The quadrupole moment Θ_zz of HCCI from density matrices under an energy cap

HCCI is linear, in the order H–C–C′–I along z. It has C–H = 1.07 Å, C–C′ = 1.21 Å and C′–I = 2.01 Å. Ĥ is the Coulomb Hamiltonian of 10 electrons (28 more are frozen) in 8 orbitals: 9σ² 3π⁴ 4π⁴ of Hartree–Fock (RHF) in def2-TZVP (whose core potential replaces a further 28 electrons, not counted in the labels), and the span of their 3 most occupied MP2 natural virtuals. Its rounded integrals define a finite-basis problem, not the continuum one. Energies are in mEh, with totals counted from E(RHF) = −372.921 Eh. The Fock levels are 9σ −579, 3π −461, 4π −366, 10σ 202 and 5π 280. Percentages are uncertified weights of vectors in excitations i → a of the RHF determinant (only the largest are listed).

ψ is the lowest of 326 ¹A₁ states (in C₂v), and A is the quadrupole moment Θ_zz, ½Σq(3z² − r²) over all charges q, about the centre of nuclear charge (in ea₀²). Operators are projected on these states. Enclose ⟨A⟩ in ψ by semidefinite programs over the 337 elements of the one- and two-electron density matrices, given the electron number N, the spin S and an upper bound U on the energy. Bounds are rounded outwards. Widths are taken from the printed bounds; other table entries, intermediate steps and diagnostics use unrounded values.

The one-electron matrix of A has the rounded eigenvalues −24.8 (×2), −6.8, −6.5 (×2), −3.7, 0.3 (×2), and the nuclei and frozen electrons add 82.7. Filling the unrounded ones from either end with 5 pairs gives A₋ = −56 ≤ A ≤ A₊ = 51. Shell by shell, RHF gives 82.690 (nuclei and frozen electrons) − 2×6.611 (9σ) − 4×7.918 (3π) − 4×7.409 (4π) ≈ 8.16. Every state has ⟨O†O⟩ ≥ 0 for O ~ aa (D), a†a† (Q) and a†a (G), and ⟨O†O + OO†⟩ ≥ 0 for aaa (T1) and a†aa (T2). For O ~ a†a that keep its spin and spatial symmetry, the eigenstate ψ also obeys 7 Brillouin equations ⟨[Ĥ, O]⟩ = 0 (B) and, being the lowest, stability, ⟨[O†, [Ĥ, O]]⟩ ≥ 0 (St). So ⟨A⟩ lies between the extremes of A over all density matrices that pass these tests and have ⟨Ĥ⟩ ≤ U; no gap is needed. With U = −85.39, from full CI, verified dual solutions give these intervals, whose widths are in units of 0.0738, the distance from RHF's 8.1609 to the uncertified true 8.0871:
conditions | largest block | seconds | energy ≥ | ⟨A⟩ | width
D and occupations ≤ 2 | 15 | 0.23 | −3488 | [−53, 51] | 1400
DQ | 15 | 0.31 | −379 | [−14, 24] | 510
DQG | 22 | 0.76 | −92.0 | [5.1, 10.9] | 79
DQG + B | 22 | 0.68 | −92.0 | [7.2, 8.7] | 20
DQG + T1 + T2 | 144 | 19 | −86.11 | [7.1, 9.1] | 27
DQG + T1 + T2 + B | 144 | 18 | −86.11 | [7.87, 8.28] | 5.6

B removes 74% of the DQG width. It cannot raise the energy bound, since the relaxed set is closed under orbital rotations. T1 and T2 take the distance from that bound to U from 6.61 to 0.72, for which a square-root law predicts a width of 5.8×√(0.72/6.61) ≈ 1.9; it is 2. Keeping occupations between 0 and 2, DQG + B gives [7.1, 8.8] without D, [6.2, 9.2] without Q and [−11, 15] without G.

On states of this N and S, with the squares O†O sorted by O's spin, the DQG certificates read, with rounded multipliers, A − 5.1 ⪰ 0.222(U − Ĥ) + squares, whose mean in ψ includes 80% from singlet G, 6.5% from triplet Q and 5.6% from singlet Q; and 10.9 − A ⪰ 0.217(U − Ĥ) + squares, whose mean in ψ includes 81% from singlet G, 7.3% from triplet Q and 5.3% from singlet Q. DQG's extreme one-electron density matrices (uncertified) differ most in:
element | of A | at the minimum | in ψ | at the maximum
4π–5π | 6.8 | −0.083 | −0.009 | 0.056
3π–5π | 6.2 | −0.025 | 0.009 | 0.050
9σ–10σ | 0.7 | 0.001 | −0.006 | −0.014
4π (one orbital) | −7.4 | 1.964 | 1.972 | 1.967
The minimum has |⟨[Ĥ, O]⟩| = 120 for the rotation of 4π into 5π, and a violated doublet T2 condition, led by a†(3π) a(4π) a(5π). The maximum has |⟨[Ĥ, O]⟩| = 120 for the rotation of 4π into 5π, and a violated doublet T2 condition, led by a†(9σ) a(4π) a(5π).

Looser caps give these intervals, beside the extremes over genuine states under the same cap:
cap U | all ¹A₁ states (uncertified) | DQG | DQG + B | DQG + B + St
none | – | [−56, 51] | [−55, 46] | [−30, 28]
0 (RHF) | [−3, 18] | [−3, 19] | [3.9, 11.2] | [3.9, 11.2]
−80.7 (CISD) | [5.6, 10.5] | [4.2, 11.8] | [6.9, 8.9] | [6.9, 8.9]
−85.39 (full CI) | [7.97, 8.20] | [5.1, 10.9] | [7.2, 8.7] | [7.2, 8.7]

Under the RHF and CISD caps, DQG + B gives a narrower interval than perfect knowledge of which density matrices belong to states would. With no cap, B and St leave 54% of DQG's interval, and B alone 94%. Every interval contains the RHF value, 8.161, so the direction of the correlation shift is not decided. ⟨A⟩ is positive, as DQG is the first to prove.